The best order of 5 unequal inverse-square repellers on a ring

5 classical particles move on a circle of radius 1: 1 of kind A (charge q = 2), 1 of kind B (charge q = 3), 1 of kind C (charge q = 4), 1 of kind D (charge q = 6) and 1 of kind E (charge q = 9). A pair at chord distance r adds qq′/r². Find the order in the ground state, and enclose its energy E₀.

Bounds, including the cost of other orders, are rounded outwards (lower ones down, upper ones up), and the closest rival's energy down and its slack up. Percentages come from the printed bounds.

Clusters first. Each pair is best off diametrically opposite, which gives AB 1 × 1.5, AC 1 × 2, AD 1 × 3, AE 1 × 4.5, BC 1 × 3, BD 1 × 4.5, BE 1 × 6.75, CD 1 × 6, CE 1 × 9, DE 1 × 13.5. So E₀ ≥ 53.75. The sum of a triple's three such pair energies has the minimum (certified as below) ABC 8.552 (×1), ABD 11.638 (×1), ABE 16.113 (×1), ACD 14.186 (×1), ACE 19.569 (×1), ADE 26.268 (×1), BCD 17.770 (×1), BCE 24.235 (×1), BDE 31.919 (×1), CDE 37.337 (×1). Each pair lies in 3 triples, and dividing the total by 3 gives E₀ ≥ 69.19. The 5 clusters of 4, divided by 3, give 84.29.

In a fixed cyclic order a pair's angle θ stays between 0 and 2π, and with r = 2 sin(θ/2) its energy has a second derivative of at least (1/8)qq′. Under shifts δ with Σqδ = 0, the pairs' Taylor terms ½ × (1/8)qq′(δ − δ′)² add up to (3/2)Σqδ², as Σq = 24. So trial angles with net torques G (per radian) bound their whole order by E ≥ E_trial − Σ (1/6)G²/q. Take ADCBE at 0, 65.3, 141.8, 205.3, 286 degrees. For each later particle, a row gives the distance, the pair energy and the torque on that particle, each calculated from the angles.
A₁ | 1.079, 10.306924, 16.0855 | 1.89, 2.239821, 0.7756 | 1.951, 1.575562, −0.3536 | 1.204, 12.424716, −16.4882
D₂ | 1.238, 15.654461, 19.8576 | 1.879, 5.096134, 1.8548 | 1.875, 15.357188, −5.696
C₃ | 1.052, 10.834193, 17.5079 | 1.903, 9.93891, 3.2102
B₄ | 1.295, 16.102173, 18.9535
particle | G | slack
A₁ | −0.0193 | 3.10×10⁻⁵
D₂ | 0.0691 | 0.000133
C₃ | −0.0849 | 0.000300
B₄ | 0.0556 | 0.000172
E₅ | −0.0205 | 7.78×10⁻⁶
The rows' pair energies sum to 26.547023 + 36.107783 + 20.773103 + 16.102173. The minimum for ADCBE is therefore in [99.52943, 99.53009].

trial for ADCBE | lower | upper | gap/E₀
equal spacing | 80 | 102 | 22%
equilibrium rounded to 5° | 99.02 | 99.58 | 0.56%
equilibrium rounded to 1° | 99.450 | 99.536 | 0.086%
equilibrium rounded to 0.1° | 99.52943 | 99.53009 | 0.00066%
Measured from the final upper bound, the cluster bounds leave 46%, 30% and 15%.

The closest rival, ACDBE, taken at 0, 57.4, 133.7, 205.6, 286.8, has the torques 0.046, −0.086, 0.118, −0.027, −0.051, so it can't go below its energy less its slack, 99.5953 − 0.0010 = 99.5943. Certifying all 12 orders (up to rotation and reflection) at their equilibria, in interval arithmetic, took under 0.01 s.
rank | order | spacings, each to the nearest degree | E, at least
1 | ADCBE | 65, 76, 64, 81, 74 | 99.53003
2 | ACDBE | 57, 76, 72, 81, 73 | 99.5952
3 | ADBCE | 65, 71, 63, 87, 74 | 99.645
4 | ACEBD | 57, 86, 81, 72, 64 | 99.829
5 | ABDCE | 52, 71, 77, 87, 73 | 99.880
6 | ABECD | 52, 80, 87, 77, 64 | 100.006
7 | ACBDE | 57, 63, 71, 97, 73 | 100.179
8 | ACBED | 56, 63, 80, 97, 64 | 100.303
9 | ABCDE | 52, 62, 76, 97, 73 | 100.367
10 | ABEDC | 52, 80, 97, 76, 56 | 100.60
11 | ABCED | 51, 62, 86, 96, 63 | 100.63
12 | ABDEC | 51, 70, 96, 86, 56 | 100.73
The first equilibrium's energy is at most 99.53004. So 99.53003 ≤ E₀ ≤ 99.53004, and the ground state is ADCBE. Any inequivalent order costs at least 0.065 more, about 0.065% of E₀.